Onsager's bound for 150 line charges in a quartic trap

150 classical line charges (or point vortices) move in a plane, each of charge q = 1. A pair at distance r has the energy −qq′ ln r, and the trap gives each particle ρ⁴/4 − 2ρ²/2, where ρ is its distance from the centre. Enclose the lowest energy E₀.

Bounds are rounded outwards (lower ones down, upper ones up). Gaps come from the printed bounds.

Onsager's idea is to smear each charge over a disc of radius a. By Newton's theorem that can only lower the repulsions, and it adds the self-energy q²(1/8 − ½ ln a). The result is a charged fluid, whose energy is convex in its density, so it can't lie below the fluid's equilibrium.

Averaging over the disc takes ρ² to ρ² + (1/2)a² and ρ⁴ to ρ⁴ + 2a²ρ² + (1/3)a⁴. With a = 0.25 (the best in a scan by steps of 0.01), a disc in the well W = ρ⁴/4 − 2.0625ρ²/2 thus has the true trap energy minus 0.031901. In equilibrium Gauss's law puts the charge y = ρW′ = ρ⁴ − 2.0625ρ² within ρ, so the fluid runs from ρ = 1.4361 to R = 3.64994, where y = 150. Its energy ∫ (−y ln ρ + W) dy is the rise of 0.1875ρ⁸ − 1.20313ρ⁶ + 1.59521ρ⁴ between them, less 11250 ln R, which is −11220.734 with the unrounded edges and coefficients. Correcting 150 trap energies, and removing 150 self-energies of 0.81815, gives E₀ ≥ −11338.68. These other radii do worse:
a | coefficient of ρ²/2 | inner edge | outer edge | self-energy | lower bound
0.05 | −2.0025 | 1.415 | 3.645 | 1.6229 | −11422.4
0.15 | −2.0225 | 1.422 | 3.647 | 1.0736 | −11352.3
0.35 | −2.1225 | 1.457 | 3.654 | 0.6499 | −11350.5
0.45 | −2.2025 | 1.484 | 3.66 | 0.5243 | −11381.1
0.65 | −2.4225 | 1.556 | 3.677 | 0.3404 | −11489.0

The best of 151 numerical descents gives −11338.68 ≤ E₀ ≤ −11335.12. Its particles lie at these ρ:
fluid | crystal | 2a | median distance to the nearest particle
1.44–3.65 | 18 at 2.01–2.03, 31 at 2.59–2.65, 44 at 3.05–3.11, 57 at 3.46–3.48 | 0.50 | 0.41

Overlapping discs account for 16.8% of the gap (uncertified, from unrounded values): 197 pairs within 0.50, the closest at 0.37. The rest is the smeared crystal's energy above the fluid's. Relative to Σq² = 150, the gap is 2.4%.